A one-dimensional mixture of five Bose gases with contact repulsion

Spinless particles fill an infinite line, with ħ = 1, total density 1 and pair potentials λc δ(x − x′). We bound the ground-state energy per particle, E, at λ = 0.05, 0.1, 0.5 and 10.

Species | Density | Mass | c with A | c with B | c with C | c with D | c with E
A (boson) | 0.1 | 1 | 3 | 2 | 1 | 1 | 0
B (boson) | 0.2 | 1 | 2 | 3 | 3 | 0 | 1
C (boson) | 0.1 | 1 | 1 | 3 | 6 | 4 | 3
D (boson) | 0.2 | 1 | 1 | 0 | 4 | 6 | 3
E (boson) | 0.4 | 1 | 0 | 1 | 3 | 3 | 3

Bounds on E and e(γ) are rounded outwards (lower ones down, upper ones up). Gaps come from the printed numbers.

A Lieb–Liniger gas of density n, inverse mass μ and coupling g has the energy density μn³e(γ)/2, with γ = g/(μn). Here e rises from γ at weak coupling to π²/3, and is enclosed from its integral equation, at the unrounded γ. The lowest state of any symmetry is bosonic, so this is a lower bound for any set of species that share μ and g. Split H into such pieces, where the μ's of those that hold a species add to at most its 1/mass, and the g's of those that hold a pair to at most its λc. The pieces' energies add to a lower bound.

λ | Piece | n | μ | g | γ | e(γ) ≥ | Energy
0.05 | ABC | 0.4 | 0.13 | 0.05 | 0.962 | 0.6201 | 0.00258
0.05 | BCE | 0.7 | 0.26 | 0.05 | 0.275 | 0.2184 | 0.00974
0.05 | CDE | 0.7 | 0.46 | 0.1 | 0.311 | 0.2433 | 0.01919
0.05 | AB | 0.3 | 0.61 | 0.05 | 0.273 | 0.2174 | 0.00179
0.05 | AD | 0.3 | 0.246 | 0.05 | 0.678 | 0.4701 | 0.00156
0.05 | CD | 0.3 | 0.15 | 0.1 | 2.22 | 1.124 | 0.00228
0.05 | D | 0.2 | 0.144 | 0.05 | 1.74 | 0.9548 | 0.00055
So E ≥ 0.0376. Unused coupling: BC 0.05, DE 0.05.
0.1 | ABC | 0.4 | 0.086 | 0.065 | 1.89 | 1.011 | 0.00278
0.1 | ACD | 0.4 | 0.04 | 0.035 | 2.19 | 1.113 | 0.00142
0.1 | BCE | 0.7 | 0.28 | 0.1 | 0.510 | 0.3722 | 0.01787
0.1 | CDE | 0.7 | 0.48 | 0.2 | 0.595 | 0.4230 | 0.03482
0.1 | AB | 0.3 | 0.634 | 0.135 | 0.710 | 0.4881 | 0.00418
0.1 | AD | 0.3 | 0.17 | 0.065 | 1.27 | 0.7666 | 0.00176
0.1 | CD | 0.3 | 0.111 | 0.165 | 4.95 | 1.761 | 0.00264
0.1 | C | 0.1 | 0.003 | 0.035 | 117 | 3.179 | 5×10⁻⁶
0.1 | D | 0.2 | 0.199 | 0.135 | 3.39 | 1.449 | 0.00115
So E ≥ 0.0666. Unused coupling: BC 0.135, DE 0.1.
0.5 | BCE | 0.7 | 0.33 | 0.497 | 2.15 | 1.101 | 0.0623
0.5 | CDE | 0.7 | 0.67 | 1.003 | 2.14 | 1.097 | 0.1261
0.5 | AB | 0.3 | 0.67 | 1 | 4.98 | 1.764 | 0.0160
0.5 | AD | 0.3 | 0.315 | 0.5 | 5.29 | 1.815 | 0.0077
0.5 | D | 0.2 | 0.015 | 1.497 | 499 | 3.263 | 0.0002
So E ≥ 0.212. Unused coupling: AC 0.5, BB 0.003, BC 1.003, BE 0.003, CC 1.5, CD 0.997, DE 0.497.
10 | BCE | 0.7 | 0.33 | 10 | 43.3 | 3.006 | 0.1701
10 | CDE | 0.7 | 0.67 | 20 | 42.6 | 3.002 | 0.3449
10 | AB | 0.3 | 0.67 | 20 | 99.5 | 3.161 | 0.0286
10 | AD | 0.3 | 0.33 | 10 | 101 | 3.163 | 0.0141
So E ≥ 0.557. Unused coupling: AC 10, BC 20, CC 30, CD 20, DD 30, DE 10.

From above, a group of species shares one Lieb–Liniger wavefunction, with μ averaged over its particles and g over its pairs. Groups that overlap are independent, and add the mean field λc n n′ for each two of their species. Separate domains divide the line; n is then the density inside one, and its energy is weighted by its share.

λ | Group | Domain (share) | n | μ | g | γ | e(γ) ≤ | Energy
0.05 | A | 1 (0.61) | 10/61 | 1 | 0.15 | 0.915 | 0.5969 | 0.00080
0.05 | CE | 1 (0.61) | 50/61 | 1 | 0.156 | 0.190 | 0.1575 | 0.02645
0.05 | B | 2 (0.39) | 20/39 | 1 | 0.15 | 0.293 | 0.2309 | 0.00607
0.05 | D | 2 (0.39) | 20/39 | 1 | 0.3 | 0.585 | 0.4171 | 0.01097
Mean field adds 0.00082, so E ≤ 0.0452.
0.1 | A | 1 (0.61) | 10/61 | 1 | 0.3 | 1.83 | 0.9898 | 0.00133
0.1 | CE | 1 (0.61) | 50/61 | 1 | 0.312 | 0.381 | 0.2903 | 0.04876
0.1 | B | 2 (0.39) | 20/39 | 1 | 0.3 | 0.585 | 0.4171 | 0.01097
0.1 | D | 2 (0.39) | 20/39 | 1 | 0.6 | 1.17 | 0.7198 | 0.01893
Mean field adds 0.00164, so E ≤ 0.0817.
0.5 | A | 1 (0.63) | 10/63 | 1 | 1.5 | 9.45 | 2.271 | 0.0029
0.5 | CE | 1 (0.63) | 50/63 | 1 | 1.56 | 1.97 | 1.039 | 0.1636
0.5 | B | 2 (0.37) | 20/37 | 1 | 1.5 | 2.78 | 1.292 | 0.0378
0.5 | D | 2 (0.37) | 20/37 | 1 | 3 | 5.55 | 1.855 | 0.0542
Mean field adds 0.0079, so E ≤ 0.267.
10 | A | 1 (0.53) | 10/53 | 1 | 30 | 159 | 3.2087 | 0.00571
10 | E | 1 (0.53) | 40/53 | 1 | 30 | 39.8 | 2.9831 | 0.33983
10 | B | 2 (0.34) | 10/17 | 1 | 30 | 51.0 | 3.0468 | 0.10543
10 | D | 2 (0.34) | 10/17 | 1 | 60 | 102 | 3.1647 | 0.10951
10 | C | 3 (0.13) | 10/13 | 1 | 60 | 78.0 | 3.1277 | 0.09254
So E ≤ 0.654.

Method | λ = 0.05 | λ = 0.1 | λ = 0.5 | λ = 10
E ≥, pieces of one species (0.1 s per λ) | 0.0157 | 0.0268 | 0.070 | 0.128
E ≥, pieces of up to two species (0.2 s) | 0.0308 | 0.0542 | 0.162 | 0.376
E ≥, pieces of up to three species (0.2 s) | 0.0376 | 0.0666 | 0.212 | 0.557
E ≥, pieces of up to four species (0.2 s) | 0.0376 | 0.0666 | 0.212 | 0.557
E ≥, pieces of up to five species (0.2 s) | 0.0376 | 0.0666 | 0.212 | 0.557
E ≤, all independent | 0.0483 | 0.0919 | 0.396 | 6.629
E ≤, one group | 0.0483 | 0.0908 | 0.348 | 1.388
E ≤, all apart | 0.0777 | 0.1428 | 0.495 | 1.475
E ≤, best grouping | 0.0452 | 0.0817 | 0.267 | 0.654
best gap/upper bound | 17% | 18% | 21% | 15%